A spin-7 Bose gas with collision energies 0, 7, 1, 5, 1, 7, 3, 4: bounds for all particle numbers

N bosons of spin f = 7 share one spatial mode, so each has 15 states. With n_F the number of pairs of total spin F = 0, 2, 4, 6, 8, 10, 12, 14,
H = 7 n₂ + n₄ + 5 n₆ + n₈ + 7 n₁₀ + 3 n₁₂ + 4 n₁₄.
Bound the ground-state energy E_N for every N, and the energy per pair e = lim 2E_N/N².

Bounds are rounded outwards (lower ones down, upper ones up), and the certificate's constant and x_F terms down. Gaps and percentages come from the printed numbers, and pair fractions are rounded to sum to 1.

The energy per pair is linear in the fractions x_F of pairs with each F, and any condensate bounds it from above. In one Zeeman state the x_F are squared Clebsch–Gordan coefficients, and the energies are about 4 for |7⟩, 3.519 for |6⟩, 4.782 for |5⟩, 3.537 for |4⟩, 4.044 for |3⟩, 3.477 for |2⟩, 4.075 for |1⟩ and 3.710 for |0⟩. The lowest has x = (0, 0, 7938/46189, 420/3553, 660/5681, 4752/37145, 3575/22287, 2002/6555). Among all superpositions of two Zeeman states, the following have the two lowest interior minima. The state √p |6⟩ + √(1 − p) |1⟩ has at most (95/27) p² + 4.0748 (1 − p)² + 4.4660 p(1 − p), which is at most 2.991 at p = 0.589. The state √p |5⟩ + √(1 − p) |−2⟩ has at most 4.7819 p² + 3.4775 (1 − p)² + 5.2985 p(1 − p), which is at most 3.246 at p = 7/25. Varying all 15 amplitudes gives e ≤ 2.947, with x ≈ (0, 0.045, 0.011, 0.024, 0.262, 0.008, 0.416, 0.234).

For k = 1, …, 14, the rank-k multipole's square, N + 2 Σ R_k(F) n_F with the 6j symbol R_k(F) = 15{7 7 F; 7 7 k}, isn't negative. So G_k = Σ R_k(F) x_F ≥ −1/(N − 1), which tends to 0. Minimizing over the x_F under such conditions bounds e from below. Start from e ≥ 0 at x₀ = 1, and each time impose the violated one that gains most. Only the closest runners-up are named, and bounds come from the unrounded minima.
1. G₉ ≈ −x₀ + 0.4508 x₂ − 0.2781 x₄ + 0.2069 x₆ − 0.2348 x₈ + 0.3669 x₁₀ + 0.0921 x₁₂ + 0.0015 x₁₄ is −1 there. Imposing G₉ ≥ 0 gives e ≥ 2.436, at x₈ ≈ 0.282 and x₁₂ ≈ 0.718. In its place, G₁ (which was −1.0) would give 1.869, G₇ (which was −1.0) would give 0.785 and G₁₁ (which was −1.0) would give 0.729.
2. G₄ ≈ x₀ + 0.5079 x₂ − 0.1959 x₄ − 0.4307 x₆ + 0.0043 x₈ + 0.3929 x₁₀ − 0.1796 x₁₂ + 0.2583 x₁₄ is −0.128 there. Imposing G₄ ≥ 0 gives e ≥ 2.696, at x₂ ≈ 0.144, x₈ ≈ 0.439 and x₁₂ ≈ 0.417. In its place, G₃ (which was −0.21) would give 2.682 and G₂ (which was −0.28) would give 2.584.
3. G₅ ≈ −x₀ − 0.2982 x₂ + 0.404 x₄ + 0.1767 x₆ − 0.3576 x₈ + 0.0529 x₁₀ + 0.2112 x₁₂ + 0.1291 x₁₄ is −0.112 there. Imposing G₅ ≥ 0 gives e ≥ 2.842, at x₂ ≈ 0.1950, x₄ ≈ 0.2033, x₈ ≈ 0.2655 and x₁₂ ≈ 0.3362. In its place, G₃ (which was −0.11) would give 2.834.
4. G₃ = (−18564 x₀ − 12867 x₂ − 2549 x₄ + 6405 x₆ + 7890 x₈ + 81 x₁₀ − 8567 x₁₂ + 8281 x₁₄)/18564 is −0.205 there. Imposing G₃ ≥ 0 gives e ≥ 2.887, at x₂ ≈ 0.005, x₈ ≈ 0.320, x₁₀ ≈ 0.089, x₁₂ ≈ 0.435 and x₁₄ ≈ 0.151. In its place, G₈ (which was −0.052) would give 2.846.
5. G₂ = (12376 x₀ + 10423 x₂ + 6286 x₄ + 973 x₆ − 3932 x₈ − 6269 x₁₀ − 3302 x₁₂ + 8281 x₁₄)/12376 is −0.16 there. Imposing G₂ ≥ 0 gives e ≥ 2.913, at x₂ ≈ 0.041, x₆ ≈ 0.018, x₈ ≈ 0.265, x₁₂ ≈ 0.432 and x₁₄ ≈ 0.244.
All 14 now hold. As Σ x_F = 1,
7 x₂ + x₄ + 5 x₆ + x₈ + 7 x₁₀ + 3 x₁₂ + 4 x₁₄ ≥ 2.9132 + 8.55 G₉ + 0.165 G₄ + 0.916 G₃ + 0.93 G₂ + 5.4578 x₀ + 0.1503 x₄ + 1.3517 x₁₀,
so for every N, 2.9132 N(N − 1) − 10.561 N ≤ 2E_N ≤ 2.947 N(N − 1). This certificate is rounded.

Unrounded, the best condensate has, for k ≤ 8, G₁ ≈ 0.21, G₂ ≈ 0.0036, G₃ ≈ 1.3×10⁻⁶, G₄ ≈ 0.00022, G₅ ≈ 0.020, G₆ ≈ 0.22, G₇ ≈ 0.22, G₈ ≈ 0.019. With its energy rounded up to 2.947, the excess of 0.0338 over 2.9132 comes from the certificate's terms (multiplier times value in the unrounded state), led by 8.55·0.00202 for G₉ (51%), 1.3517·0.00781 for x₁₀ (31%), 0.93·0.00362 for G₂ (10%) and 0.1503·0.0109 for x₄ (5%). The other 3% is rounding and smaller terms.

Any q of the bosons have at least the q-particle ground energy, so that energy per pair also bounds e. It can be taken for the plain H, or after subtracting the best multiples of the G_k.
q | levels | e ≥, plain | e ≥, with G_k | gap | time
2 | 8 | 0.000 | 2.913 | 3.7% | 2 ms
3 | 32 | 1.429 | 2.913 | 3.7% | 0.2 s
4 | 126 | 2.038 | 2.913 | 3.7% | 0.7 s
Gaps are shares of 58/15 − 2.947, the gain over the mean pair energy. So 2.913 ≤ e ≤ 2.947. With the energy capped at that upper bound, the linear program proves that the optimal condensate has x₀ ≤ 0.006 and a spin per boson, √(56 G₁), of 2.11 to 4.76.

At finite N, the bounds on E_N are:
N | ≥ (same certificate) | ≥ (linear program at this N) | ≤ (diagonalization) | ≤ (condensate)
4 | −3.7 | 6.4 | 12.3 | 17.7
5 | 2.7 | 13.2 | 23.6 | 29.5
6 | 12.0 | 22.1 | 37.1 | 44.3
8 | 39.3 | 47.5 | 74.6 | 82.6